Stability against breakup of charges (+2, +1, −1, −1) of masses (∞, 1, 1, 1)

Four point charges move in continuous three-dimensional space, with H = Σ pᵢ²/2mᵢ + Σᵢ<ⱼ qᵢqⱼ/rᵢⱼ and ħ = 1. Particles 1 to 4 have charges +2, +1, −1, −1 and masses ∞, 1, 1, 1. E is the bottom of the spectrum, with identical particles symmetric in space. Labels such as 13 name groups of particles. Is there a bound state, and by how much?

All bounds are rounded outwards (lower ones down, upper ones up). Percentages come from the printed numbers and, except the first trial function's, are rounded down.

By the HVZ theorem the continuum starts at the lowest breakup into two fragments. A trial energy proves binding only against lower bounds on those. A fragment with no attraction counts as 0, and a pair with attraction −g/r and ν = 1/mᵢ + 1/mⱼ has −g²/(2ν). Triples are bounded below by a verified local energy (Barta) or by their pairs. Upper bounds come from Gaussians or from their own breakups. Rounded outwards:
13, 14: g = 2, ν = 1, energy −2
23, 24: g = 1, ν = 2, energy −0.25
123, 124: [−2.003080, −2.000000], not shown to be below its pair 13
134: [−2.911800, −2.903721], at least 45% below its pair 13
234: [−0.263795, −0.262004], at least 4.8% below its pair 23

The breakups, up to symmetry, are:
fragments | their charges | energy
134 + 2 | 0, +1 | [−2.911800, −2.903721]
13 + 24 | +1, 0 | −2.25
123 + 4 | +2, −1 | [−2.003080, −2.000000]
234 + 1 | −1, +2 | [−0.263795, −0.262004]
12 + 34 | +3, −2 | 0
The lowest is 134 + 2.

A first trial function is exp(−Σ aᵢⱼrᵢⱼ²), with a₁₃ = a₁₄ = 0.77, a₂₃ = a₂₄ = 4.8×10⁻⁴ and the rest zero. Its kinetic energy is (3/2)Σaν ≈ (3/2)(2 × 0.77 × 1 + 2 × 4.8×10⁻⁴ × 2) ≈ 2.313. Each ⟨1/r⟩ is √(8/(πΩ)), where Ω is the pair's resistance in a network of conductances aᵢⱼ: Ω₁₂ = 1042, Ω₁₃ = Ω₁₄ = 1.298, Ω₂₃ = Ω₂₄ = 1042, Ω₃₄ = 2.596. The potential energy is 2 × 0.04944 − 4 × 1.401 − 2 × 0.04944 + 0.9904 ≈ −4.614. The total, about −2.301, is 21% short of −2.911800.

Sums of such Gaussians, symmetrized and with every aᵢⱼ locally optimized as a random search adds terms, under a growing cap on their widths, give in ball arithmetic the upper bounds U. Margins are relative, and rounded down.
Gaussians | U | margin below −2.911800 | below −2.903721 (no proof) | seconds
1 | −2.5699 | −11.8% | −11.5% | 0.09
3 | −2.8639 | −1.65% | −1.38% | 0.3
8 | −2.8998 | −0.413% | −0.136% | 0.9
20 | −2.903367 | −0.290% | −0.0122% | 1.7
60 | −2.903583 | −0.283% | −0.00476% | 3.6
200 | −2.903705 | −0.279% | −5.52×10⁻⁴% | 14

The best U stays 1.6×10⁻⁵ above the fragments' upper bound, with ⟨r₂₃⟩ = 250 in the last trial state. So no binding is found, though these bounds don't exclude it. A separate splitting of H into triples gives E ≥ −2.9360, so the binding energy is at most 0.0323.